Deep tunnelling of CF₃ in 1-bromo-1,1,2,2,2-pentafluoroethane

The CF₃ group of 1-bromo-1,1,2,2,2-pentafluoroethane (SMILES FC(F)(F)C(F)(F)Br) turns about its C–C bond. In cm⁻¹, on 2π-periodic functions,

H = −0.271 d²/dφ² + V, V = 1934(1 − cos 3φ)/2 + 14(1 − cos 6φ)/2.

V was fitted to MP2/def2-TZVP energies along a relaxed scan, and F = 0.271 comes from the reduced moment of inertia; the rounded numbers define H.

The ground state, of energy E₀, has period 2π/3. The lowest level whose state gains a phase exp(2πi/3) over that angle lies higher by δ. Bound δ without subtracting two energies. All claims are about this model, not about experiment.

Bounds on E₀, δ and the integrals M and R are rounded outwards (lower ones down, upper ones up), but the tabulated q± and ψ± to the nearest. Ratios, percentages and bounds on δ come from the printed numbers.

Put θ = 3φ, let ψ be the ground state, and write M = ∫ψ² dθ and R = ∫ψ⁻² dθ over one period. Write the other state as fψ, with f(θ + 2π) = exp(2πi/3)f(θ). Then δ = min 2.439∫ψ²|f′|²/∫ψ²|f|². Over any period f changes by √3|f|, so by Cauchy–Schwarz 3|f|² ≤ R∫ψ²|f′|², and δ ≥ 7.317/(MR). Since 4·14 < 1934, V rises all the way from θ = 0 to π, and ψ falls. Now try f = 1 + (exp(2πi/3) − 1)t, with t(θ) = R⁻¹∫₀^θ ψ⁻². It has |f|² = 1 − 3t(1 − t), and ψ²t ≤ θ/R up to π, so ∫ψ²|f|² ≥ M − 3π²/R and δ ≤ 7.317/(MR − 3π²).

A rough E₀ is enough. With c = cos θ, exp(14.15c) has local energy 492.6573 − 932.4882c + 474.3427c² ≥ 34.37, which is Barta's lower bound. The state cos^56(θ/2) has ⟨c⟩ = 56/57 and energy 2.439·56²/444 + 1934/114 + 14·113/(57·58) ≈ 17.227 + 16.965 + 0.479. So 34.37 ≤ E₀ ≤ 34.68.

Start at the barrier top with ψ = 1, ψ′ = 0, and follow ψ″ = qψ, q = (V − E₀)/2.439, into the well. By Sturm's comparison a larger q makes ψ larger. On 6 steps of 30°, use q₊ = (max V − 34.37)/2.439 or q₋ = (min V − 34.68)/2.439, with values of ψ± at each step's end:

θ | V | q₋ | q₊ | ψ₋ | ψ₊
180° to 150° | 1934.0 to 1807.9 | 727.0 | 778.9 | 677000 | 1110000
150° to 120° | 1807.9 to 1461.0 | 584.8 | 727.2 | 2.26×10¹¹ | 1.53×10¹²
120° to 90° | 1461.0 to 981.0 | 388.0 | 584.9 | 7.58×10¹⁵ | 5.11×10¹⁷
90° to 60° | 981.0 to 494.0 | 188.3 | 388.1 | 1.22×10¹⁹ | 1.72×10²²
60° to 30° | 494.0 to 133.1 | 40.33 | 188.5 | 5.35×10²⁰ | 2.77×10²⁵
30° to 0° | 133.1 to 0.0 | −14.22 | 40.46 | held | 1.22×10²⁷

The first entries are cosh(26.96π/6) and cosh(27.91π/6). ψ₋ is held constant from the step on which it would turn down, since the true ψ keeps rising. Integrating exactly, M ≤ 2∫ψ₊² ≤ 2.34×10⁵³ and R ≤ 2∫ψ₋⁻² ≤ 0.0742, which already proves δ ≥ 4.21×10⁻⁵² cm⁻¹. The table refines the steps, and its starred rows use 34.6679 ≤ E₀ ≤ 34.6682, from 29 plane waves and a Schur complement.

steps | M | R | δ | upper/lower | time
6 | [3.44×10⁴¹, 2.34×10⁵³] | [0.0716, 0.0742] | [4.21×10⁻⁵², 2.98×10⁻⁴⁰] | 7.1×10¹¹ | 1 ms
20 | [1.32×10⁴⁶, 4.56×10⁴⁹] | [0.07166, 0.07189] | [2.23×10⁻⁴⁸, 7.74×10⁻⁴⁵] | 3500 | 2 ms
100 | [3.59×10⁴⁷, 1.87×10⁴⁸] | [0.071666, 0.071685] | [5.45×10⁻⁴⁷, 2.85×10⁻⁴⁶] | 5.2 | 8 ms
500 | [6.87×10⁴⁷, 9.77×10⁴⁷] | [0.0716688, 0.0716768] | [1.04×10⁻⁴⁶, 1.49×10⁻⁴⁶] | 1.43 | 40 ms
2500 | [7.83×10⁴⁷, 8.59×10⁴⁷] | [0.0716695, 0.0716758] | [1.18×10⁻⁴⁶, 1.31×10⁻⁴⁶] | 1.11 | 200 ms
2500* | [7.83×10⁴⁷, 8.37×10⁴⁷] | [0.07167517, 0.07167558] | [1.219×10⁻⁴⁶, 1.304×10⁻⁴⁶] | 1.070 | 200 ms
20000* | [8.063×10⁴⁷, 8.130×10⁴⁷] | [0.071675341, 0.071675398] | [1.255×10⁻⁴⁶, 1.267×10⁻⁴⁶] | 1.0096 | 1.5 s

At 2500 steps the rough E₀ accounts for 35% of ln(upper/lower). In the end E₀ is known to 0.0003 cm⁻¹ and δ to 1.2×10⁻⁴⁸, or 0.96% of itself; subtraction would need both levels to 50 digits (uncertified, it gives 1.2609×10⁻⁴⁶). Half a tunnelling period of the CF₃ group in 1-bromo-1,1,2,2,2-pentafluoroethane is about 1.3×10³⁵ s. Mathieu's deep-well formula 14.634·√(2/π)·s^(3/4)·exp(−4√s), with s = 1934/2.439 ≈ 792.948 and the term 14(1 − cos 6φ)/2 ignored, gives 2.11×10⁻⁴⁶, or 1.68 times the lower bound.

Gaps and ratios use the printed bounds unless stated. Intermediate decimals and uncertified values are each rounded from full precision. The final bounds are the row with 20000 steps, and the worked staircase is the first row.